Quenched free energy of a disordered hard-core gas on a chain

No two neighbouring sites of an infinite chain may both be occupied. A step adds a site, with weight u if occupied or v if empty. Steps are independently of type A with (u, v) = (4, 1) or B with (u, v) = (2, 4), with probabilities 2/3 and 1/3. Bound γ = lim ⟨ln Z⟩/N = −βf per step.

Bounds are rounded outwards (lower ones down, upper ones up), and the gaps between them come from the printed numbers.

The state is the last site, empty or occupied. From the old state (row) to the new (column), the transfer matrices are A = [1 4; 1 0] and B = [4 2; 4 0].

By Jensen, averaging Z itself bounds γ from above: (2/3)A + (1/3)B = [6 10; 6 0]/3 has the characteristic polynomial 3λ² − 6λ − 20 and top eigenvalue (3 + √69)/3 ≈ 3.7689, so γ ≤ 1.3268. Multiplying each type's matrix by some c > 0 only adds ⟨ln c⟩ to γ, but can improve this annealed bound (Morita). Annealing shifts the types' frequencies to 0.482 and 0.518, and c = (5, 2) counters that. It gives [18 44; 18 0]/3, with eigenvalue 3 + √97 ≈ 12.8489, and subtracting (2/3) ln 5 + (1/3) ln 2 leaves γ ≤ 1.2493. Such weights on runs of 2, 3 and 4 steps give 1.24641, 1.24590 and 1.245752. From below, ln Z is convex in the entries' logarithms, so each entry may be replaced by its geometric mean: [1.5874 3.1748; 1.5874 0] has eigenvalue 3.1748, and γ ≥ 1.1552.

End the product of matrices with the column e = (2, 1), which doesn't change γ. A step M after the k steps W multiplies Z by a weighted mean of the ratios of WMe's components to We's, whatever came earlier. So the mean logarithms of the least and greatest ratio bound γ.
k = 0: Ae = (6, 2): 2 to 3; Be = (10, 8): 5 to 8. So (2/3) ln 2 + (1/3) ln 5 ≤ γ ≤ (2/3) ln 3 + (1/3) ln 8, or 0.998 ≤ γ ≤ 1.426.
k = 1: AAe = (14, 6): 7/3 to 3; ABe = (42, 10): 5 to 7; BAe = (28, 24): 14/5 to 3; BBe = (56, 40): 5 to 28/5. So (4/9) ln(7/3) + (1/3) ln 5 + (2/9) ln(14/5) ≤ γ ≤ (2/3) ln 3 + (2/9) ln 7 + (1/9) ln(28/5), or 1.141 ≤ γ ≤ 1.357.
k = 2: AAAe = (38, 14): 7/3 to 19/7; AABe = (82, 42): 41/7 to 7; ABAe = (124, 28): 14/5 to 62/21; ABBe = (216, 56): 36/7 to 28/5; BAAe = (68, 56): 7/3 to 17/7; BABe = (188, 168): 47/7 to 7; BBAe = (160, 112): 14/5 to 20/7; BBBe = (304, 224): 38/7 to 28/5. So 1.192 ≤ γ ≤ 1.290.
k = 3: AAAAe = (94, 38): 47/19 to 19/7; AAABe = (250, 82): 41/7 to 125/19; AABAe = (236, 124): 118/41 to 62/21; AABBe = (440, 216): 36/7 to 220/41; ABAAe = (292, 68): 73/31 to 17/7; ABABe = (860, 188): 47/7 to 215/31; ABBAe = (608, 160): 76/27 to 20/7; ABBBe = (1200, 304): 38/7 to 50/9; BAAAe = (180, 152): 45/17 to 19/7; BAABe = (412, 328): 41/7 to 103/17; BABAe = (552, 496): 138/47 to 62/21; BABBe = (976, 864): 36/7 to 244/47; BBAAe = (384, 272): 12/5 to 17/7; BBABe = (1088, 752): 47/7 to 34/5; BBBAe = (864, 640): 54/19 to 20/7; BBBBe = (1664, 1216): 38/7 to 104/19. So 1.224 ≤ γ ≤ 1.271.

Gaps are relative to the plain annealed bound's excess over the last row's midpoint, 0.0811.
k | sequences | γ ≥ | γ ≤ | gap | time
3 | 16 | 1.224 | 1.271 | 58% | <0.01 s
4 | 32 | 1.234 | 1.256 | 27% | <0.01 s
5 | 64 | 1.241 | 1.252 | 14% | <0.01 s
6 | 128 | 1.2431 | 1.2479 | 5.9% | <0.01 s
7 | 256 | 1.2446 | 1.2469 | 2.8% | <0.01 s
8 | 512 | 1.2451 | 1.2462 | 1.4% | <0.01 s
10 | 2,048 | 1.24558 | 1.24581 | 0.28% | 0.01 s
12 | 8,192 | 1.245676 | 1.245727 | 0.063% | 0.05 s
14 | 32,768 | 1.245697 | 1.245709 | 0.015% | 0.2 s
16 | 131,072 | 1.2457021 | 1.2457046 | 0.0031% | 0.8 s
18 | 524,288 | 1.24570318 | 1.24570371 | 0.00065% | 3 s

The periodic chain ABA = [22 80; 6 16] grows at 1.2388 per step, below γ. Long pure stretches, with eigenvalues (1 + √17)/2 and 2 + 2√3, give 1.1931, below γ.